A two-dimensional donor in a disc with a harmonic potential: local-energy bounds

In effective atomic units, H = −½∇² − 2/r + 0.125r² acts in the 2D continuum region r < 1.5, with ψ = 0 at r = 1.5. States go as e^(imφ). Bound E, the lowest level with m = −2, from both sides. Levels are counted within that sector.

Bounds, including intermediate ones, are rounded outwards (lower ones down, upper ones up). Gaps and shortfalls come from the printed numbers.

The term 0.125r² is at least 0. Removing the wall at r = 1.5 lowers every level, to the Coulomb level n = 2 + 1/2 = 5/2, so E ≥ −2²/(2·2.5²) = −0.3200. A share 0.23 of the kinetic energy holds −2/r above its level n = 5/2, −0.32/0.23. The other 0.77 sees the empty cavity, whose lowest level exceeds 5.861, so E ≥ 0.77·5.861 − 0.32/0.23 ≥ 3.121. The tangent 2/r ≤ (7/8)/r² + 8/7 turns the empty cavity's Bessel order 2 into 3/2. That function's first positive zero exceeds 4.493, so E ≥ 4.493²/4.5 − 8/7 ≥ 3.343.

Put r = 1.5x and write the radial function as r² f(x). On 0 < x < 1,
  Hf = [−64x f″ − 320f′ − (384 − 81x³)f]/(288x).
The boundary condition is f(1) = 0. If f > 0 inside, E lies between the extremes of the local energy e = Hf/f (Barta). For e to stay finite, f needs f′(0) = −(6/5)f(0) (the cusp) and f″(1) = −5f′(1).

Degree 3 allows:
  f = (1 − x)(5 − x − 2x²) = 5 − 6x − x² + 2x³,
  f′ = −6 − 2x + 6x²,
  f″ = −2 + 12x,
  288x·Hf = 3072x − 2304x² − 363x³ − 486x⁴ − 81x⁵ + 162x⁶,
  e = (1024 + 256x + 135x² − 27x³ − 54x⁴)/(480 − 96x − 192x²).
Expand both polynomials in x^j(1 − x)^(4 − j):
j | numerator | denominator | ratio
0 | 1024 | 480 | 2.13
1 | 4352 | 1824 | 2.39
2 | 7047 | 2400 | 2.94
3 | 5107 | 1248 | 4.09
4 | 1334 | 192 | 6.95
The denominators are positive, so f has no other zero and e is a weighted mean of the ratios. Rows 0 and 4 prove 2.13 ≤ E ≤ 6.95.

Degree 6 does better:
  f = (1 − x)(35 − 7x − 33x² + 6x³ + 15x⁴ − 6x⁵) = 35 − 42x − 26x² + 39x³ + 9x⁴ − 21x⁵ + 6x⁶,
  f′ = −42 − 52x + 117x² + 36x³ − 105x⁴ + 36x⁵,
  f″ = −52 + 234x + 108x² − 420x³ + 180x⁴,
  288x·Hf = 36096x − 42432x² − 30573x³ + 53622x⁴ − 17082x⁵ + 855x⁶ + 729x⁷ − 1701x⁸ + 486x⁹,
  e = (12032 − 2112x − 12303x² + 5571x³ − 123x⁴ + 162x⁵ + 405x⁶ − 162x⁷)/(3360 − 672x − 3168x² + 576x³ + 1440x⁴ − 576x⁵).
Expand both polynomials in x^j(1 − x)^(7 − j):
j | numerator | denominator | ratio
0 | 12032 | 3360 | 3.5810
1 | 82112 | 22848 | 3.5938
2 | 227697 | 63360 | 3.5937
3 | 333496 | 92256 | 3.6149
4 | 278011 | 76224 | 3.6473
5 | 131181 | 36000 | 3.6439
6 | 32681 | 9120 | 3.5834
7 | 3470 | 960 | 3.6146
Rows 0 and 4, rounded outwards, prove 3.5809 ≤ E ≤ 3.6473. Subdivision sharpens that to 3.5809 ≤ E ≤ 3.6266, with e least at x = 0.

The next level in the sector is Δ ≈ 9.29 higher. Polynomials fitted to flatten e about a numerical solution's energy, checked exactly, give:
degree | lower | upper | gap/Δ | seconds
5 | 3.51 | 3.73 | 0.024 | 0.009
7 | 3.6173 | 3.6220 | 5.1e-4 | 0.01
9 | 3.619647 | 3.619710 | 6.8e-6 | 0.02
11 | 3.61967794 | 3.61967854 | 6.5e-8 | 0.02

At E ≈ 3.6197 the eigenfunction's series begins 1 − 1.2x − 0.757x² + 1.15x³ + 0.210x⁴ − 0.477x⁵, and f/35 begins 1 − 1.2x − 0.743x² + 1.11x³ + 0.257x⁴ − 0.6x⁵. The printed f of degree 6 has ⟨r⟩ ≈ 0.8988, against 0.8986 for the eigenfunction (both uncertified). Its bounds are 0.0049 Δ apart, while its mean energy is only 3.6e-7 Δ above E (from unrounded values). The comparison bounds fall short of the best upper bound by 0.42 Δ (free atom), 0.054 Δ (shared kinetic energy) and 0.030 Δ (inverse-square tangent).

The sector's lowest level of H + g/r is concave in g, with slope ⟨1/r⟩. Local-energy bounds put it above 3.74023 at g = 0.1, above 3.49880 at g = −0.1 and below 3.61968 at g = 0. The two chords give 1.2055 ≤ ⟨1/r⟩ ≤ 1.2088.